Lattice gas on the Shastry–Sutherland lattice, with a hard core, V₅ and V₇

The infinite Shastry–Sutherland lattice has sites (1,−2), (−2,−1), (2,1), (−1,2), repeated with periods (6,0) and (0,6), with metric R² = x² + y². Each site has an occupation n = 0 or 1, and H = Σ V nᵢnⱼ, counting each pair once, with couplings labelled by symmetry class. No two particles may form a pair of class 1, 2, 3 or 4.

class | R² | example | pairs per site
1 | 8 | (4,−1) to (2,1) | 1/2
2 | 10 | (2,1) to (−1,2) | 2
3 | 20 | (−2,−1) to (2,1) | 1
4 | 32 | (1,−2) to (5,2) | 1/2
5 | 34 | (1,−2) to (−4,1) | 2
7 | 58 | (−5,−2) to (2,1) | 2

Bound the least energy per site E₀ at each density θ from 0 to close packing, for (V₅, V₇) = (10, −3) and (−5, 1).

With spatial averages θ = ⟨n⟩ and P = ⟨nᵢnⱼ⟩, the energy per site is E = 2V₅P₅ + 2V₇P₇. An inequality that holds in every state of a small cluster can be averaged over all the cluster's symmetry images. That makes it a linear constraint on these moments in any configuration, periodic or not. Below, a, b, c, … are the values on a cluster's sites, in order, and brackets give the classes of their pairs. Coexisting domains of two structures attain the chord between their points (θ, E). Kanamori's method proves a chord to be E₀ by writing E minus the chord as a sum of nonnegative terms.

For (10, −3), E = 20P₅ − 6P₇. A search of periodic cells suggests these structures, with moments (θ, P₅, P₇):
I: the empty lattice; (0, 0, 0); E = 0
II: particles only where y ≡ 1, 8 mod 15 (20-site cell); (1/5, 0, 1/10); E = −3/5
III: particles only where x − y ≡ 1 mod 3 (4-site cell); (1/4, 0, 0); E = 0

On the triangle a (1,−2), b (5,2), c (−2,5) [ab excluded; ac, bc in class 7], the integer N = a+b−c has ⟨N⟩ = θ and ⟨N²⟩ = 3θ − 4P₇, so N(N−1) ≥ 0 gives L₁ = θ − 2P₇ ≥ 0.
Chord I–II is exact, as E + 3θ = 3L₁ + 20P₅ ≥ 0.
On the 4-site cluster a (1,−2), b (4,−1), c (5,2), d (−2,5) [ab, ac, bc excluded; ad, cd in 7; bd in a further class 9′, with R² = 72], N = a+b+c−d has ⟨N⟩ = 2θ and ⟨N²⟩ = 4θ − 4P₇ − 2P₉′, so N(N−1) ≥ 0 gives θ − 2P₇ − P₉′ ≥ 0. On a (4,−1), b (2,1), c (−1,2), d (1,4), e (−2,5) [ab, bc, bd, be, cd, ce, de excluded; ac, ad in 5; ae in 9′], N = a+b+c+d+e has ⟨N⟩ = 5θ and ⟨N²⟩ = 5θ + 4P₅ + 2P₉′, so (N−1)(N−2) ≥ 0 gives 1 − 5θ + 2P₅ + P₉′ ≥ 0. Adding these two cancels P₉′ and leaves L₂ = 1 − 4θ + 2P₅ − 2P₇ ≥ 0.
Chord II–III is exact, as E − (12θ − 3) = 3L₂ + 14P₅ ≥ 0.
On the square a (1,−2), b (−2,−1), c (2,1), d (−1,2) [all pairs excluded], only one particle fits, so L₃ = 1 − 4θ ≥ 0.
Also 1/4 − θ = (1/4)L₃, so III is close-packed.

So at chemical potential μ the ground state has θ = 1/5 for −3 < μ < 12. A linear program at fixed θ also bounds E₀, starting from the range that the one-site moment leaves each term alone (Fréchet's inequalities). The table gives its bound at the θ of II and III as larger clusters are admitted, and the worst gap there, relative to |E| = 3/5 of II.

θ | 1/5 | 1/4 | gap
each term alone (Fréchet) | −6/5 | −3/2 | 250%
plus L on ≤ 3 sites | −3/5 | −3/4 | 125%
plus L on ≤ 4 sites | −3/5 | −3/4 | 125%
plus L on ≤ 5 sites | −3/5 | 0 | 0

For (−5, 1), E = −10P₅ + 2P₇. The candidates are:
I: θ = 0, E = 0
IV: particles only where y ≡ 0 mod 5 (20-site cell); (1/5, 1/10, 0); E = −1
V: particles only where y ≡ 4, 11 mod 12 (8-site cell); (1/4, 1/8, 1/8); E = −1

On (4,−1), (−1,2), (1,4) [bc excluded; ab, ac in 5], (b+c−a)(b+c−a−1) ≥ 0 gives L₄ = θ − 2P₅ ≥ 0.
Chord I–IV is exact, as E + 5θ = 5L₄ + 2P₇ ≥ 0.
On a (−1,−4), b (4,−1), c (2,1), d (5,2) [bc, bd, cd excluded; ab, ac in 5; ad in 9′], N = b+c+d−a has ⟨N⟩ = 2θ and ⟨N²⟩ = 4θ − 4P₅ − 2P₉′, so N(N−1) ≥ 0 gives θ − 2P₅ − P₉′ ≥ 0. On a (1,−2), b (4,−1), c (2,1), d (5,2), e (−2,5) [ab, ac, ad, bc, bd, cd, ce excluded; ae, de in 7; be in 9′], N = a+b+c+d+e has ⟨N⟩ = 5θ and ⟨N²⟩ = 5θ + 4P₇ + 2P₉′, so (N−1)(N−2) ≥ 0 gives 1 − 5θ + 2P₇ + P₉′ ≥ 0. Adding these two cancels P₉′ and leaves L₅ = 1 − 4θ − 2P₅ + 2P₇ ≥ 0.
Chord IV–V is exact, as E + 1 = 4L₄ + L₅ ≥ 0.
So θ = 1/5 for −5 < μ < 0. At θ = 1/5 the linear program's bound, with Fréchet's inequalities always kept, drops from −1 to −9/5 without L₄. No other single L matters there.

The searches whose results were kept took 0.2 s, with candidate clusters and inequalities already listed.